6 + 6 unequal charges on the sphere S² with the Coulomb repulsion 1/r

12 classical particles lie on the unit sphere in ℝ³: 6 of kind A with charge q = 1 and 6 of kind B with charge q = 4. A pair at chord distance r has the energy qq′ times 1/r. Enclose the lowest total energy E₀.

Bounds are rounded outwards (lower ones down, upper ones up). Unless stated otherwise, gaps come from the printed bounds.

With t = x·y = 1 − r²/2, two unit charges have f(t) = 1/(2 − 2t)^(1/2). The zonal polynomials of S² are P₁ = t, P₂ = (3t² − 1)/2, P₃ = (5t³ − 3t)/2, P₄ = (35t⁴ − 30t² + 3)/8, … By the addition theorem, Σ_ij z_i z_j P_k(t_ij) ≥ 0 for any weights z.

First take z = q. Then any h = Σ c_k P_k ≤ f with c₁, c₂, … ≥ 0 gives E₀ ≥ [900c₀ − 102h(1)]/2, as Σq = 30 and Σq² = 102. That is the Delsarte–Yudin problem for M = 150/17 ≈ 8.824 equal particles. If their low multipoles vanished, a particle's partners would have Σ t^j = M⟨t^j⟩ − 1, with the uniform average ⟨t^j⟩, that is −1, 1.9412, −1, 0.7647, … The best h of degree m touches f at the nodes t of their Gauss or Radau rule, with weights w, and proves 51 Σ w f. The table uses the unrounded t and w.
m | t (w) | f(t) | lower bound
1 | −0.128 (7.82) | 0.6658 | 265.6
2 | −1 (1.83), 4/29 (6) | 0.5000, 0.7616 | 279.49
3 | −0.695 (3.27), 0.281 (4.55) | 0.5431, 0.8337 | 284.11

A single h touches f at the same t for all pairs, whatever their charges. Instead give pairs of the kinds a and b their own h_ab = c_ab + Σ G_k[a, b] P_k ≤ f. If the matrices G_k are positive semidefinite, each multipole term T_k = ½ Σ_ij q_i q_j G_k[a_i, a_j] P_k(t_ij) is nonnegative, and E is a constant plus Σ_pairs qq′(f − h_ab) + Σ T_k. A certificate of degree 4, checked in interval arithmetic, is
h_AA = 0.85179 + 0.6321 P₁ + 0.4306 P₂ + 0.2766 P₃ + 0.1263 P₄
h_AB = 0.83216 + 0.5288 P₁ + 0.2863 P₂ + 0.1223 P₃ + 0.0283 P₄
h_BB = 0.79917 + 0.4424 P₁ + 0.1904 P₂ + 0.0541 P₃ + 0.0064 P₄
The G_k pass an exact positivity test, with determinants 1.2×10⁻⁵, 1.9×10⁻⁵, 6.8×10⁻⁶, 7.4×10⁻⁶. The constant is qq′c_ab for each pair, less ½q² Σ_k G_k[a, a] for each particle:
E₀ ≥ 15 × 0.85179 + 144 × 0.83216 + 240 × 0.79917 − 3 × 1.4656 − 48 × 0.6933 = 286.73349.

Semidefinite programs give the best certificates. The middle columns are the dual optimum's nearest shell with at least 0.05 partners, as t (partners), and are uncertified.
degree | A around A | A around B | B around B | lower bound | seconds
1 | 0.046 (5) | −0.06 (6) | −0.179 (5) | 266.0 | 0.07
2 | 0.392 (4.73) | 0.239 (4.24) | 0.051 (4.01) | 280.35 | 0.1
4 | 0.716 (2.17) | 0.451 (2.98) | 0.136 (3.34) | 286.749 | 0.2
5 | 0.732 (1.53) | 0.468 (3.11) | 0.129 (3.26) | 286.940 | 0.2
9 | 0.732 (0.6) | 0.489 (3.38) | 0.16 (2.61) | 287.238 | 0.3
16 | 0.73 (0.61) | 0.489 (3.37) | 0.161 (2.61) | 287.239 | 0.5

The best of 800 numerical descents (point group D3) has its nearest pairs in these ranges (up to four in a row).
pairs | t (partners) | energy of all such pairs
A around A | 0.74 (1), 0.04 (1), −0.44 (2), −0.91 (1) | 11.426
A around B | 0.53 to 0.47 (3), −0.16 (1), −0.59 (1), −0.76 (1) | 114.308
B around B | 0.17 (2), 0.04 (1), −0.45 (1), −0.92 (1) | 161.662
So 287.239 ≤ E₀ ≤ 287.396. Relative to the correlation energy (the 111.6 saved over random positions), the gap is 2.9% with a single h of degree 3, and with matrices 19% at degree 1, 6.3% at 2, 0.58% at 4, 0.41% at 5, 0.14% at 9 and 0.14% at 16.

From unrounded values, the last gap comes from f − h on AB pairs (17%), T₄ (16%), T₂ (15%), T₃ (14%) and other terms, each no larger (38% in all). In the degree-16 certificate, the top eigenvectors of G₁, G₂, …, times the charges, weight a B 3.24, 2.5, 1.64, 0.7, −0.25, −1.15 times as much as an A, against the charge ratio 4.